Bound states of a network with four attractive vertices and one lead

The wires are AB, AC, BG, CD, CH, FG, FH of length 1; BD, BE, EF, GH of length 2. A half-infinite lead starts at B. A continuous ψ has the energy ∫ψ′² + Σαψ(vertex)², with α = −2 at E, F and H; α = −1 at G; α = 0 at B and C; α = 1 at A and D. Count the levels λ = −κ² below the continuum, and bound them.

Bounds on λ and κ are rounded outwards (lower ones down, upper ones up), and for the supersolution κ coth κℓ is rounded down and κ/sinh κℓ up. Percentages and factors come from the printed bounds, and are rounded up.

For given vertex values, named after the vertices, the least energy is approached with ψ linear on the wires and nearly constant on the leads:

3A² + 3B² + 3C² + 5D²/2 − E² + F²/2 + 3G²/2 + H²/2 − 2AB − 2AC − BD − BE − 2BG − 2CD − 2CH − EF − 2FG − 2FH − GH
= 3(A − B/3 − C/3)² + (5/2)(D − B/5 − 2C/5)² + (34/15)(C − 4B/17 − 15H/34)² − (E + B/2 + F/2)² + (183/68)(B + 17F/183 − 68G/183 − 16H/183)² + (133/183)(F − 166G/133 − 179H/133)² − (1/266)(G + 481H)² + (1737/2)H².

With two negative squares, there are exactly two negative levels.

Cutting every wire at its midpoint lowers all levels, and forcing ψ = 0 at a vertex's neighbours raises the lowest. Either way, each attractive vertex is left at the centre of a star, whose κ solves one equation.

vertex | cut star | pinned star
E | κ[2 tanh(κ)] = 2, κ ≤ 1.2 | κ[2 coth(2κ)] = 2, κ ≥ 0.957
F, H | κ[2 tanh(κ/2) + tanh(κ)] = 2, κ ≤ 1.107 | unbound: Σ1/ℓ = 5/2 ≥ 2
G | κ[2 tanh(κ/2) + tanh(κ)] = 1, κ ≤ 0.745 | unbound: Σ1/ℓ = 5/2 ≥ 1

So −1.44 ≤ λ₁ ≤ −0.915.

For given vertex values, the least energy plus κ²∫ψ² is a quadratic form. Its matrix Q has the diagonal α + κ×(leads) + Σκ coth κℓ and the off-diagonals −κ/sinh κℓ. At κ = 1.03, (κ coth κℓ, κ/sinh κℓ) is (1.330, 0.843) for ℓ = 1; (1.064, 0.267) for ℓ = 2. Rounded down and applied to (1, 2, 2, 1, 23, 9, 4, 6), Q gives

A: 3.660×1 − 0.843×(2 + 2) = 0.288
B: 5.818×2 − 0.843×(1 + 4) − 0.267×(1 + 23) = 1.013
C: 3.990×2 − 0.843×(1 + 1 + 6) = 1.236
D: 3.394×1 − 0.267×2 − 0.843×2 = 1.174
E: 0.128×23 − 0.267×(2 + 9) = 0.007
F: 1.724×9 − 0.267×23 − 0.843×(4 + 6) = 0.945
G: 2.724×4 − 0.843×(2 + 9) − 0.267×6 = 0.021
H: 1.724×6 − 0.843×(2 + 9) − 0.267×4 = 0.003

Such a positive vector with no negative row (a supersolution) makes Q positive semidefinite, so λ₁ ≥ −1.0609. In general Q has one negative pivot for each level below −κ². Take the pivots from A to H.

At κ = 1.022 they are 3.65, 5.59, 3.78, 3.18, 0.101, 0.989, 1.64, 0.032, and at 1.021 the negative one is H's −0.020, so −1.0445 ≤ λ₁ ≤ −1.0424.
At κ = 0.77 they are 3.38, 4.60, 3.31, 2.75, −0.338, 1.58, 1.61, 0.0013, and at 0.769 the negative ones are E's −0.34 and H's −0.0044, so −0.5929 ≤ λ₂ ≤ −0.5913.

Against those upper bounds, κ² of the deepest cut stars overstates the binding energies by at most 39% and a factor of 2.1, and the supersolution, with κ set just above the numerical ground state's, overstates the first by at most 1.8%.